The mixture A₄B₂ in a two-dimensional trap, with Coulomb forces

Four bosons A of mass 4 and two bosons B of mass 3 move in ℝ², each with p²/2m + ½mx² (ħ = ω = 1). A pair at distance r has V = 0.25/r for AA, V = 0.5/r for AB and V = 1/r for BB. E is the ground-state energy.

Bounds, including those on the pairs' levels, are rounded outwards (lower ones down, upper ones up). The gap and its percentage come from the printed numbers.

The total mass is 16 + 6 = 22. Post's identity makes H − 1 a sum of pair terms ½wp² + ½kr² + V, with k = mm′/22 and w = (m + m′)²/(22mm′). Bazley's projection certifies their levels.
pair | number | k | w | √(wk) | first order | level ≥
AA | 6 | 8/11 | 2/11 | 0.3636 | 0.3636 + 0.6267 | 0.8325
AB | 8 | 6/11 | 49/264 | 0.3182 | 0.3182 + 1.1603 | 1.0395
BB | 1 | 9/22 | 2/11 | 0.2727 | 0.2727 + 2.1708 | 1.3463
So E ≥ 1 + 6 × 0.8325 + 8 × 1.0395 + 1.3463 = 15.6573.

The internal kinetic energy of A₄ and B₂ can be reshared, since any normalized mix of pᵢ − P/N, pⱼ − P′/N′ and two species' relative momentum is conjugate to r, with P and P′ their total momenta. A share s from N bosons of total mass M gives like pairs w = 4s/M, and n unlike pairs √w = Σ√(s(N − 1)²/Mn) + √((M + M′)²/22MM′n). A gives 0.71 (was 8/11) to AA and 0.29 (was 3/11) to AB; B gives 0.71 (was 8/11) to AB and 0.29 (was 3/11) to BB (0.51 s to optimize).
pair | w, rounded down | √(wk) | first order | level ≥
AA | 0.71 × 1/4 ≥ 0.17750 | 0.3593 | 0.3593 + 0.6304 | 0.8291
AB | [√(0.29 × 9/128) + √(0.71 × 1/48) + √(11/384)]² ≥ 0.18806 | 0.3203 | 0.3203 + 1.1565 | 1.0412
BB | 0.29 × 2/3 ≥ 0.19333 | 0.2812 | 0.2812 + 2.1377 | 1.3534
Now E ≥ 1 + 6 × 0.8291 + 8 × 1.0412 + 1.3534 = 15.6576.

From above take exp(−½Σar²), with a = 0.42 for AA, 0.21 for AB and −0.019 for BB. A pair has ⟨r²⟩ = R and ⟨1/r⟩ = √(π/R), where R is its resistance in a network of conductances a. Modes within A have stiffness 4 × 0.42 + 2 × 0.21 = 2.1 and within B have stiffness 4 × 0.21 − 2 × 0.019 = 0.802. Energies are rounded up.
pair | R | (1/2)a(1/m + 1/m′) | (1/2)kR | ⟨V⟩ | all such pairs
AA | 2/2.1 ≈ 0.9524 | 0.1050 | 0.3464 | 0.4541 | 5.4330
AB | (3/4)/2.1 + (1/2)/0.802 + 1/1.680 ≈ 1.5758 | 0.0613 | 0.4298 | 0.7060 | 9.5768
BB | 2/0.802 ≈ 2.4938 | −0.0063 | 0.5101 | 1.1224 | 1.6262
With the centre of mass, E ≤ 17.6360.

So 15.6576 ≤ E ≤ 17.6360. The gap 1.9784 is 21% of the trial state's Σ|⟨V⟩| = 9.50, and resharing gained little. Gaussians of the unrounded widths overshoot the reshared levels by totals of 0.3875 for AA, 1.2342 for AB and 0.3179 for BB, leaving 0.0388 for the trial state's extra kinetic energy and rounding.

Scaling every V gives:
V for AB | A's share to AB | Post | reshared | upper
0.1/r | 0.24 | 8.633 | 8.635 | 8.821
2/r | 0.28 | 31.741 | 31.741 | 40.311